Zero-range trimers of one atom each of ⁸⁸Sr, ²³Na and ⁷Li

One atom each of ⁸⁸Sr, ²³Na and ⁷Li are at rest in the continuum, with orbital angular momentum L = 0. Units are such that ħ²/2m = 7/88, 7/23 and 1. The ⁸⁸Sr–²³Na, ⁸⁸Sr–⁷Li and ²³Na–⁷Li pairs have zero-range s-wave forces, which act only while the third particle's wave number q is below Λ = 1. The scattering length is a₁ = −20, −100, −1000, ∞, 5000, 200 or 40 for the first, with a₂ = −10 and a₃ = 200. Enclose the trimers' energies E = −B.

Bounds and ranges are rounded outwards (lower ends down, upper ends up), with λ and each entry of Schur's maximum rounded up. Percentage excesses come from the printed bounds.

Counting levels. Below the dimer threshold, the number of levels under −B equals the number of eigenvalues above 1 of the Skorniakov–Ter-Martirosian kernel K(q, q′) on 0 < q < Λ (Birman–Schwinger). With k = ħ²/2m, a pair ij and its spectator l have kinetic energy κp² + νq², where κ = kᵢ + kⱼ and ν = kₗ + kᵢkⱼ/κ, and d(q) is the pair's inverse scattering amplitude. Passing a particle k from a pair κ to a pair κ′ contributes w/(π sin φ) times the Legendre function Q₀(z) = artanh(1/z), where sin φ = k/√(κκ′) and w counts the exchanges:
⁸⁸Sr–²³Na has κ ≈ 0.3839 and ν = 118/111, so d₁(q) = √(2.769q² + 2.605B) − 1/a₁;
⁸⁸Sr–⁷Li has κ = 95/88 and ν ≈ 0.3780, so d₂(q) = √(0.3502q² + (88/95)B) − 1/a₂;
²³Na–⁷Li has κ = 30/23 and ν ≈ 0.3129, so d₃(q) = √(0.2399q² + (23/30)B) − 1/a₃;
w = 1 and sin φ ≈ 0.1236 give K₁₂ ≈ 2.576 Q₀[((95/88)q² + 0.3839q′² + B)/((7/44)qq′)]/√(d₁(q) d₂(q′));
w = 1 and sin φ ≈ 0.4301 give K₁₃ ≈ 0.7401 Q₀[((30/23)q² + 0.3839q′² + B)/((14/23)qq′)]/√(d₁(q) d₃(q′));
w = 1 and sin φ ≈ 0.8427 give K₂₃ ≈ 0.3777 Q₀[((30/23)q² + (95/88)q′² + B)/(2qq′)]/√(d₂(q) d₃(q′)).
K is symmetric, and its other blocks vanish. These decimals are rounded, and everything is calculated from the unrounded κ, ν and sin φ.

Scale invariance. At B = 1/a = 0 and without the cut-off, each block multiplies q^(is − 1/2) by 2w sinh(φs)/[s sin 2φ cosh(πs/2)], with q measured in units of √κ. At s = 0 these form the matrix [0, 1.0103, 1.1450; 1.0103, 0, 2.2093; 1.1450, 2.2093, 0], whose top eigenvalue is at most λ = 2.988. It falls to 1 at s₀ ∈ [1.22745, 1.22746], so when every a is infinite there is an Efimov tower, with energy ratios tending to exp(2π/s₀) ≈ 167. Since Q₀ is positive and falls as B grows, Schur's test rules out levels below −B if d(q) ≥ λq√(ν/κ) for all q < Λ. Take a₁ = −100, where the threshold is at B ≈ 3.261×10⁻⁵. The worst q is Λ, so B ≤ max of κ(λΛ√(ν/κ) + 1/a)² − νΛ², that is of 8.39, 2.63 and 2.50.

Sharper tests. A trace of K² or K⁴ below 1 also excludes levels. For two-sided bounds, K is interpolated at n Gauss points on each of about 8 panels (more at shallower depths). Analyticity bounds the error in the Hilbert–Schmidt norm by a δ ∝ 3⁻ⁿ, and no eigenvalue moves by more. For the lowest level:
test | B ≥ | B ≤ | its excess over the best lower bound | time
Schur's test | – | 8.39 | 24949% | <0.01 s
tr K² < 1 | – | 0.0760 | 127% | 0.2 s
tr K⁴ < 1 | – | 0.0429 | 28% | 0.2 s
n = 7, δ ≈ 0.083 | 0.013 | 0.051 | 52% | 0.3 s
n = 10, δ ≈ 0.0031 | 0.0329 | 0.0341 | 1.8% | 0.3 s
n = 14, δ ≈ 3.8×10⁻⁵ | 0.033487 | 0.033501 | 0.022% | 0.4 s
n = 19, δ ≈ 1.6×10⁻⁷ | 0.03349374 | 0.03349388 | 0.00042% | 0.6 s
At that level K's largest eigenvalues in size are about 1.000, −0.739, −0.265, 0.195 and −0.160; all but the 1 are slack in the traces. The leading eigenvector is 21% ⁸⁸Sr–²³Na, 38% ⁸⁸Sr–⁷Li and 41% ²³Na–⁷Li. As the depth below threshold shrinks, the three highest eigenvalues rise (uncertified; the trace runs over all, unrounded):
depth | first | second | third | tr K²
3 | 0.0463 | 0.00037 | 5.9×10⁻⁶ | 0.003508
0.3 | 0.3935 | 0.0288 | 0.00342 | 0.2525
0.03 | 1.028 | 0.2070 | 0.0515 | 1.785
0.003 | 1.465 | 0.4837 | 0.1678 | 3.897
0.0003 | 1.668 | 0.7194 | 0.3072 | 5.531
3×10⁻⁶ | 1.776 | 0.9512 | 0.4915 | 7.209
3×10⁻⁸ | 1.789 | 0.9933 | 0.5258 | 7.540

The spectrum, with n = 19 (14 for the last column) and up to five levels. Depths are measured from the threshold.
a₁ | threshold B | depths of the levels | any other is shallower than
−20 | 3.261×10⁻⁵ | [0.03179, 0.03180] | 3×10⁻⁹
−100 | 3.261×10⁻⁵ | [0.03346, 0.03347] | 3×10⁻⁹
−1000 | 3.261×10⁻⁵ | [0.03386, 0.03387]; [3.857×10⁻⁶, 3.858×10⁻⁶] | 3×10⁻⁹
∞ | 3.261×10⁻⁵ | [0.03390, 0.03391]; [5.012×10⁻⁶, 5.013×10⁻⁶] | 3×10⁻⁹
5000 | 3.261×10⁻⁵ | [0.03391, 0.03392]; [5.267×10⁻⁶, 5.269×10⁻⁶] | 3×10⁻⁹
200 | 3.261×10⁻⁵ | [0.03413, 0.03414]; [1.442×10⁻⁵, 1.443×10⁻⁵] | 3×10⁻⁹
40 | 0.0002399 | [0.03487, 0.03488] | 2×10⁻⁸